Frustrating spins 5/2 on a 6-site fragment of the face-centred cubic lattice

All 6 sites have spin s = 5/2. H = Σ J Sᵢ·Sⱼ over 9 bonds:
J = 1 on 1–2, 2–3, 2–4, 2–5, 3–6, 4–6
J = x on 3–4, 3–5, 4–5
As x rises from 0, bound the first point x* at which the ground state's total spin changes.

Bounds are rounded outwards (lower ones down, upper ones up), and the intercepts and slopes of the states' lines are rounded up. Percentages come from the printed bounds.

Write H = A + xB. For x ≤ 0, Lieb–Mattis applies to the sublattices {1,3,4,5} and {2,6}, of spins 4×5/2 = 10 and 2×5/2 = 5, so S = 5. Let E be the lowest energy with S = 5, and F that of the other 15 sectors. Certified diagonalization (0.5 s) gives, at x = 0:
S | multiplets | energy ≥ | slope ⟨B⟩ ≤
1 | 315 | −32.289 | 8.648
2 | 475 | −34.664 | 11.033
3 | 575 | −37.078 | 13.418
4 | 609 | −39.514 | 15.805
5 | 581 | −41.965 | 18.193
6 | 505 | −38.822 | 17.855
7 | 405 | −34.854 | 17.723
8 | 300 | −29.959 | 17.791
The 8 sectors left out have energy ≥ −30.001.

Split B into solvable pieces, with S(…) summing spins:
  0.5 S(3,4,5)² ≥ 0.5×(1/2)×(3/2) = 0.375
Subtract the squares' s(s+1) terms, 1.5×8.75 = 13.125. So B ≥ 0.375 − 13.125 = −12.75. By Weyl, F ≥ −39.514 − 12.75x while E's state at x = 0 gives E ≤ −41.964 + 18.193x, so x* ≥ 2.45/30.943 ≥ 0.0791.

E and F are concave, so they lie above their chords and below their states' lines ⟨A⟩ + x⟨B⟩. The spin holds while one of E's lines is under F's chords, and has changed once one of F's lines is under E's chords. A coarse scan first finds the spin changed at x = 0.5, so start there.
x = 0.5: E ≥ −33.398 with line −40.496 + 14.198x, and F ≥ −34.841 (S = 3) with line −35.568 + 1.457x.
  −41.964 + 18.193x minus F's chord is −2.45 at 0 and 1.9735 at 0.5, so x* ≥ 0.5×2.45/4.4235 ≥ 0.27.
  −35.568 + 1.457x minus E's chord is 6.397 at 0 and −1.4415 at 0.5, so x* ≤ 0.5×6.397/7.8385 ≤ 0.41.
x = 0.35: E ≥ −35.762 with line −41.653 + 16.833x, and F ≥ −35.684 (S = 4) with line −38.807 + 8.928x.
  [0, 0.35] is safe: at worst, at 0.35, −35.761 < −35.684.
  −41.653 + 16.833x minus F's chord is −0.07745 at 0.35 and 1.6045 at 0.5, so x* ≥ 0.35 + 0.15×0.07745/1.68195 ≥ 0.3569.
  −38.807 + 8.928x minus E's chord is 0.0798 at 0.35 and −0.945 at 0.5, so x* ≤ 0.35 + 0.15×0.0798/1.0248 ≤ 0.3617.
x = 0.365: E ≥ −35.5105 with line −41.5994 + 16.6824x, and F ≥ −35.5502 (S = 4) with line −38.756 + 8.7832x.
  −41.5994 + 16.6824x minus F's chord is −0.07656 at 0.35 and 0.039876 at 0.365, so x* ≥ 0.35 + 0.015×0.07656/0.116436 ≥ 0.3598.
  −38.756 + 8.7832x minus E's chord is 0.08012 at 0.35 and −0.039632 at 0.365, so x* ≤ 0.35 + 0.015×0.08012/0.119752 ≤ 0.3601.

So 0.3598 ≤ x* ≤ 0.3601. The width is 0.083% of the lower end, and Weyl's bound reached 22% of that end. Classical spins start to cant near 0.333. Further diagonalization finds a ground state with S = 4 at x = 0.361; S = 3 at x = 0.5; S = 0 at x = 1, 1.5 and 2; S = 1 at x = 3; S = 2 at x = 5 and 10.